Low levels of a sum of two powers in six dimensions, bounded by tangent power laws

In the continuum in six dimensions, H = −∇² + V(r) (ħ = 1, mass ½), with V(r) = r⁴ + 4√r. A level (n,ℓ) has n radial nodes and angular momentum ℓ. Bound (0,0), (0,1), (1,0), (0,2), (1,1), (2,0), (1,2), (1,3) and (3,0), with errors relative to each level's kinetic energy.

Bounds are rounded outwards (lower ones down, upper ones up). Errors and gaps come from the printed numbers.

Here V′ = 2/√r + 4r³ is positive, and V″ = 12r² − 1/r^(3/2). If V is a convex function of h(r), each tangent c + a h lies below V and bounds every level from below, by min–max. Concavity gives upper bounds. Any contact radius t is valid. The tables round the best t, and give the tangent's a and c, the level in the potential a h, and the bound that results. Errors are measured from the middle of the node count's intervals, in the last table.

For h = −1/r, rV″ + 2V′ = 3/√r + 20r³ is positive, so V is convex in h. Then a = 2t^(3/2) + 4t⁵ and c = 6√t + 5t⁴. The Coulomb levels give E ≥ c − 0.25a²/N², with N = n + ℓ + 2.5. This is best where t³V′ = 2t^(5/2) + 4t⁶ equals 2N².
level | N | t | a | c | level of a h | lower | error
(0,0) | 2.5 | 1.16 | 10.90 | 15.515 | −4.752 | 10.76 | 39%
(0,1) | 3.5 | 1.31 | 18.43052 | 21.59231 | −6.93233 | 14.65 | 31%
(1,0) | 3.5 | 1.31 | 18.43 | 21.59 | −6.93 | 14.6 | 65%
(0,2) | 4.5 | 1.44 | 28.22 | 28.70 | −9.83 | 18.8 | 26%
(1,1) | 4.5 | 1.44 | 28.22 | 28.70 | −9.83 | 18.8 | 56%
(2,0) | 4.5 | 1.44 | 28.22 | 28.70 | −9.83 | 18.8 | 75%
(1,2) | 5.5 | 1.55 | 39.65 | 36.33 | −12.99 | 23.3 | 50%
(1,3) | 6.5 | 1.64 | 51.66 | 43.85 | −15.79 | 28.0 | 45%
(3,0) | 5.5 | 1.55 | 39.65 | 36.33 | −12.99 | 23.3 | 81%

For h = √r, rV″ + V′/2 = 14r³ is positive, so V is convex in h. Then a = 4 + 8t^(7/2) and c = −7t⁴. By scaling, E ≥ c + ε a^(4/5), where ε is a node-count bound for −∇² + √r.
level | ε | t | a | c | level of a h | lower | error
(0,0) | 2.4885 | 1.21 | 19.590 | −15.005 | 26.888 | 11.88 | 21%
(0,1) | 2.8118 | 1.35 | 26.86958 | −23.251 | 39.119 | 15.86 | 17%
(1,0) | 2.9914 | 1.43 | 31.97 | −29.27 | 47.83 | 18.5 | 34%
(0,2) | 3.0874 | 1.47 | 34.81 | −32.69 | 52.84 | 20.1 | 15%
(1,1) | 3.242 | 1.54 | 40.26 | −39.37 | 62.33 | 22.9 | 31%
(2,0) | 3.3963 | 1.6 | 45.45 | −45.88 | 71.95 | 26.0 | 39%
(1,2) | 3.4676 | 1.63 | 48.233 | −49.41 | 77.04 | 27.6 | 27%
(1,3) | 3.6735 | 1.72 | 57.39 | −61.26 | 93.79 | 32.5 | 25%
(3,0) | 3.7412 | 1.74 | 59.59 | −64.16 | 98.44 | 34.2 | 41%

For h = r⁴, rV″ − 3V′ = −7/√r is negative, so V is concave in h. Then a = 0.5/t^(7/2) + 1 and c = 3.5√t. By scaling, E ≤ c + ε a^(1/3), where ε is a node-count bound for −∇² + r⁴.
level | ε | t | a | c | level of a h | upper | error
(0,0) | 8.9281 | 1.27 | 1.2166 | 3.944 | 9.531 | 13.48 | 4.2%
(0,1) | 12.844 | 1.4 | 1.1540 | 4.141 | 13.472 | 17.62 | 2.4%
(1,0) | 18.311 | 1.54 | 1.1103 | 4.343 | 18.961 | 23.31 | 4.2%
(0,2) | 17.078 | 1.52 | 1.1155 | 4.315 | 17.712 | 22.03 | 1.5%
(1,1) | 23.032 | 1.64 | 1.0885 | 4.482 | 23.692 | 28.18 | 2.9%
(2,0) | 28.963 | 1.74 | 1.0720 | 4.617 | 29.642 | 34.26 | 3.3%
(1,2) | 27.964 | 1.73 | 1.0734 | 4.604 | 28.632 | 33.24 | 2.1%
(1,3) | 33.097 | 1.8 | 1.0639 | 4.696 | 33.787 | 38.49 | 1.6%
(3,0) | 40.656 | 1.9 | 1.05288 | 4.824 | 41.360 | 46.19 | 2.7%

A validated node count gives the true levels. They are shown with the gap between the best bounds above, the uncertified kinetic energy and mean radius, and the local power 1 + rV″/V′ there:
level | E between | envelope gap | ⟨T⟩ | ⟨r⟩ | power
(0,0) | 13.215 and 13.216 | 25% | 6.33 | 1.15 | 3.18
(0,1) | 17.405 and 17.406 | 20% | 8.96 | 1.30 | 3.42
(1,0) | 22.786 and 22.787 | 38% | 12.6 | 1.30 | 3.42
(0,2) | 21.853 and 21.854 | 16% | 11.8 | 1.43 | 3.56
(1,1) | 27.725 and 27.726 | 33% | 15.8 | 1.42 | 3.55
(2,0) | 33.612 and 33.613 | 42% | 19.7 | 1.43 | 3.56
(1,2) | 32.839 and 32.840 | 30% | 19.1 | 1.52 | 3.64
(1,3) | 38.127 and 38.128 | 27% | 22.5 | 1.61 | 3.70
(3,0) | 45.457 and 45.458 | 44% | 27.5 | 1.54 | 3.65

Of the eight steps between these levels in order of energy, the envelopes prove (0,0) < (0,1) and (0,1) < (0,2).